First stop band of a dielectric stack of six layers

An infinite stack of period 1 has thicknesses d = 0.25, 0.05, 0.1, 0.2, 0.35 and 0.05 and permittivities ε = 4, 5, 4, 16, 2.25 and 3. Let ν be the period over the vacuum wavelength, and λ = (2πν)². At normal incidence −(p u′)′ = λ w u, with p = 1 and w = ε. Bound the edges ν₁ and ν₂ of the first gap.

Bounds are rounded outwards (lower ones down, upper ones up). Percentages come from the printed numbers, and those after “at least” are rounded down.

The edges are the two lowest antiperiodic eigenvalues λⱼ = 1/xⱼ, and by Hadamard's theorem the period's transfer matrix has (2 + tr T)/4 = Π(1 − λxⱼ). A layer with r = d/p, m = wd and φ² = λrm multiplies (u, pu′) by [[cos φ, r sin φ/φ], [−λm sin φ/φ, cos φ]]. The running product T is a power series with exact rational coefficients, shown here cut short and rounded:

through layer | r | m | T₁₁ | T₁₂ | T₂₁ | T₂₂
1 | 0.25 | 1 | 1 − 0.125λ + 0.0026042λ² | 0.25 − 0.010417λ | −λ + 0.041667λ² | 1 − 0.125λ + 0.0026042λ²
2 | 0.05 | 0.25 | 1 − 0.18125λ + 0.0055794λ² | 0.3 − 0.018333λ | −1.25λ + 0.0796875λ² | 1 − 0.19375λ + 0.0061263λ²
3 | 0.1 | 0.4 | 1 − 0.32625λ + 0.018073λ² | 0.4 − 0.044375λ | −1.65λ + 0.17985λ² | 1 − 0.33375λ + 0.018201λ²
4 | 0.2 | 3.2 | 1 − 0.97625λ + 0.21071λ² | 0.6 − 0.26046λ | −4.85λ + 2.0932λ² | 1 − 1.9338λ + 0.42060λ²
5 | 0.35 | 0.7875 | 1 − 2.8116λ + 1.1590λ² | 0.95 − 1.0360λ | −5.6375λ + 3.5666λ² | 1 − 2.5441λ + 0.91708λ²
6 | 0.05 | 0.15 | 1 − 3.0972λ + 1.3482λ² | 1 − 1.1669λ | −5.7875λ + 4.0096λ² | 1 − 2.6903λ + 1.0822λ²

The full, unrounded product has
(2 + tr T)/4 ≈ 1 − 1.446875 λ + 0.60760995 λ² − 0.10048394 λ³ + 0.0088807436 λ⁴ − 0.00048810583 λ⁵ + …

The xⱼ are the Green's operator's eigenvalues, all positive, and Newton's identities give its traces sₙ = Σ xⱼⁿ:
s₁ = Σr Σm/4 = 1×5.7875/4 = 1.446875
s₂ ≈ 1.446875 s₁ − 0.60760995 × 2 ≈ 0.87822737
s₃ ≈ 1.446875 s₂ − 0.60760995 s₁ + 0.10048394 × 3 ≈ 0.69300140
s₄ ≈ 1.446875 s₃ − 0.60760995 s₂ + 0.10048394 s₁ − 0.0088807436 × 4 ≈ 0.57893144
s₅ ≈ 1.446875 s₄ − 0.60760995 s₃ + 0.10048394 s₂ − 0.0088807436 s₁ + 0.00048810583 × 5 ≈ 0.49440583

Since x₁ ≤ s₁, ν₁ ≥ 0.132 (Lyapunov, Krein). The ratio sₙ/sₙ₋₁ bounds x₁ from below, being a weighted mean of the xⱼ. Likewise the roots of (s₃ − xs₂)(s₅ − xs₄) = (s₄ − xs₃)² are Ritz values, and bound x₁ and x₂ from below. From these s₂ to s₅, x² − 1.170955x + 0.2647856 ≈ 0, so x₁ ≥ 0.86475 and x₂ ≥ 0.306. Each leaves less of s₅ for the other: x₁⁵ + x₂⁵ ≤ s₅, with x₂ ≤ x₁, gives x₁ ≤ 0.86765 and x₂ ≤ 0.405. The exact traces confirm all four. Without rounding, in terms of ν = 1/(2π√x), and ending at other traces, against a true gap of about 0.099829 (uncertified, from the roots of 2 + tr T):

last trace | ν₁ | ν₂ | share of the gap proved
1 | ≥ 0.132 | ≥ 0.187 | none
2 | [0.164, 0.205] | ≥ 0.195 | none
3 | [0.1691, 0.1792] | ≥ 0.207 | 27.8%
4 | [0.1704, 0.1731] | [0.222, 0.420] | 49.0%
5 | [0.17086, 0.17115] | [0.250, 0.288] | 79.0%
6 | [0.170935, 0.170955] | [0.2659, 0.2733] | 95.1%
7 | [0.1709406, 0.1709420] | [0.2699, 0.2712] | 99.1%
8 | [0.1709410, 0.1709412] | [0.27062, 0.27084] | 99.8%
9 | [0.1709410, 0.1709411] | [0.270746, 0.270780] | 99.98%

Nine traces take 19 ms and forbid 0.1709411 < ν < 0.270746, a band 45% as wide as its central frequency. By their upper bounds, the two edges supply at least 59% and 23% of s₁, and 93% and 5.9% of s₃. The travel time is Σ√(rm) ≈ 0.500 + 0.112 + 0.200 + 0.800 + 0.525 + 0.0866, so Bragg's condition gives ν ≈ 0.225, inside the gap.